Twelve spin-polarized electrons on Haldane's sphere at 2l = 33 with gate-screened repulsion

N = 12 spin-polarized electrons share the 34 orbitals of one Landau level on a sphere, a finite shell with l = 33/2. That is the value 2l = 3 N − 3 of Laughlin's ν = 1/3 state. With n_m the number of pairs of angular momentum 2l − m (m odd), and Haldane's pseudopotentials V_m as coefficients,
H = 0.2485 n₁ + 0.1059 n₃ + 0.0649 n₅ + 0.046 n₇ + 0.0355 n₉ + 0.0289 n₁₁ + 0.0245 n₁₃ + 0.0214 n₁₅ + 0.0191 n₁₇ + 0.0174 n₁₉ + 0.0161 n₂₁ + 0.0152 n₂₃ + 0.0144 n₂₅ + 0.0139 n₂₇ + 0.0135 n₂₉ + 0.0133 n₃₁ + 0.0132 n₃₃.
These are the rounded values for 1/r − 1/√(r² + 16) (in units of e²/εℓ) in the n = 0 Landau level, with r the chord in magnetic lengths ℓ and radius √(33/2). There is no neutralizing background. Bound the ground-state energy E.

Bounds are rounded outwards (lower ones down, upper ones up), and the certificate's constant down. Gaps come from the printed numbers.

The 17 numbers n_m ≥ 0 sum to 66. Spread evenly over the pair states they give 4.243, the mean energy of all 5.5×10⁸ states. The occupations 1000000111110000000000111110000001 of the L_z orbitals give E ≤ 3.389. An unrestricted determinant (0.2 s) gives E ≤ 3.205. Gaps to the best upper bound are given as shares of the 1.038 gained below that mean.

Minimizing ⟨H⟩ over mean n_m, under conditions that every state obeys, bounds E from below. The rank-k density multipole has the square G_k = 12 + 2 Σ R_k(m) n_m ≥ 0, where the 6j symbol in R_k(m) = 34(−1)^m{33/2 33/2 33−m; 33/2 33/2 k} makes it a polynomial in x = (33 − m)(34 − m)/577.5 − 1: R₁ = x, R₂ = (1155 x² + 2 x − 385)/768.
With G₁ alone, the minimum 1.995 has n₉ = 627/47 and n₁₁ ≈ 52.66, where R₁ ≈ 0.039, −0.124 and G₁ = 0. Dually, with rounded multipliers, every V_m ≥ 0.0339 + 0.0405 R₁, and Σ R_k n_m ≥ −6, so E ≥ 66·0.0339 − 6·0.0405 ≥ 1.994.
With G₁ and G₂ alone, the minimum 2.461 has n₇ ≈ 45.10, n₉ ≈ 4.98 and n₃₃ ≈ 15.92, where R₂ ≈ −0.431, −0.499, 1.000 and G₁ = G₂ = 0. Dually, again with rounded multipliers, every V_m ≥ 0.0438 + 0.0514 R₁ + 0.0208 R₂, so E ≥ 66·0.0438 − 6·0.0722 ≥ 2.457.
With G₁, …, G₃ alone, the minimum 2.755 has n₅ ≈ 31.60, n₇ ≈ 3.79, n₁₉ ≈ 28.72 and n₂₁ ≈ 1.88, where R₃ ≈ −0.446, −0.304, 0.314, 0.126 and G₁ = G₂ = G₃ = 0.
With G₁, …, G₄ alone, the minimum 2.847 has n₃ ≈ 4.37, n₅ ≈ 26.25, n₁₅ ≈ 17.22, n₁₇ ≈ 12.44 and n₃₃ ≈ 5.72, where R₄ ≈ −0.427, −0.139, −0.122, −0.330, 1.000 and G₁ = G₂ = G₃ = G₄ = 0.
Each row gives the bound, and the multipole that its minimum violates most, both from unrounded n_m.
conditions | E ≥ | gap | worst multipole | time
G_k, k ≤ 1 | 1.995 | 117% | G₂ = −52 | <1 ms
G_k, k ≤ 2 | 2.461 | 72% | G₃ = −48 | 1 ms
G_k, k ≤ 3 | 2.755 | 43% | G₄ = −21 | 2 ms
G_k, k ≤ 4 | 2.847 | 34% | G₁₇ = −17 | 3 ms
G_k, k ≤ 5 | 2.847 | 34% | G₁₇ = −17 | 3 ms
G_k, k ≤ 6 | 2.847 | 34% | G₁₇ = −17 | 3 ms
G_k, k ≤ 8 | 2.847 | 34% | G₁₇ = −17 | 4 ms
G_k, k ≤ 10 | 2.847 | 34% | G₁₇ = −17 | 6 ms
G_k, k ≤ 12 | 2.847 | 34% | G₁₇ = −14 | 7 ms
G_k, k ≤ 16 | 2.849 | 34% | G₂₈ = −3.5 | 10 ms
G_k, k ≤ 20 | 2.858 | 33% | all ≥ 0 | 20 ms
Onsager's choice, subtracting the potential's own multipole expansion, gives 0.454 (gap 265%).

A rounded certificate for the full linear program subtracts
0.04524 G₁ + 0.03216 G₂ + 0.01564 G₃ + 0.00439 G₄ + 0.00016 G₈ + 0.00054 G₁₅ + 0.0011 G₁₆ + 0.00176 G₁₇ + 0.00104 G₁₈
from H, leaving the constant −1.22436 and pair energies ≥ 0.06185. So E ≥ 66·0.06185 − 1.22436 ≥ 2.857. The best trial state's excess of 0.348 over that sits, by unrounded values, in n₁ (40%), G₂ (18%), G₃ (16%), G₁ (9%) and G₄ (7%), with the other 10% in smaller terms. The unrounded certificate, which isn't printed, proves the stronger 2.858.

For cubic O, O†O + OO† has no three-body part, so it constrains the n_m too. Its positivity for O = a†a†a† (T1: 45 blocks up to 6×6, 0.1 s) gives 2.859 (gap 33%). Adding O = a†a†a (T2: 49 blocks up to 17×17, 0.3 s) gives 2.933 (gap 26%). In all, 2.933 ≤ E ≤ 3.205, with the lower bound from the run with T2, whose own certificate isn't printed.

The mean n_m for m ≤ 19 at each optimum, and the structure factor from all the unrounded n_m (uncertified):
m | x | spread evenly | linear program | + T1, T2 | best trial
1 | 0.83 | 7.65 | 0 | 0.00 | 1.91
3 | 0.61 | 7.18 | 5.40 | 10.58 | 8.62
5 | 0.41 | 6.71 | 23.12 | 10.73 | 11.00
7 | 0.22 | 6.24 | 2.25 | 6.29 | 6.41
9 | 0.04 | 5.76 | 0 | 3.98 | 3.01
11 | −0.12 | 5.29 | 0 | 4.21 | 3.41
13 | −0.27 | 4.82 | 3.36 | 5.17 | 5.57
15 | −0.41 | 4.35 | 14.57 | 5.54 | 6.95
17 | −0.53 | 3.88 | 7.02 | 5.06 | 6.21
19 | −0.64 | 3.41 | 4.22 | 3.96 | 4.05
G_k/12 for k = 1, …, 12, linear program: 0, 0, 0, 0, 0.54, 4.02, 0.68, 0, 0.61, 0.88, 1.11, 1.71.
+ T1, T2: 0.00, 0.02, 0.08, 0.27, 1.00, 1.87, 1.32, 1.10, 1.00, 0.92, 0.82, 0.72.
Best trial: 0.06, 0.16, 0.30, 0.44, 0.58, 2.23, 0.79, 0.85, 0.88, 0.92, 0.83, 0.81.

Adding ⟨H⟩ ≤ 3.205 and extremizing each quantity proves that every ground state has ⟨n₁⟩ ≤ 3.31, 2.16 ≤ ⟨n₃⟩ ≤ 16.86, 3.20 ≤ ⟨G₆⟩ ≤ 36.05 and G₁ ≤ 5.45. As L(L + 1) = 288.75 G₁, its angular momentum is L ≤ 39, out of a possible 132.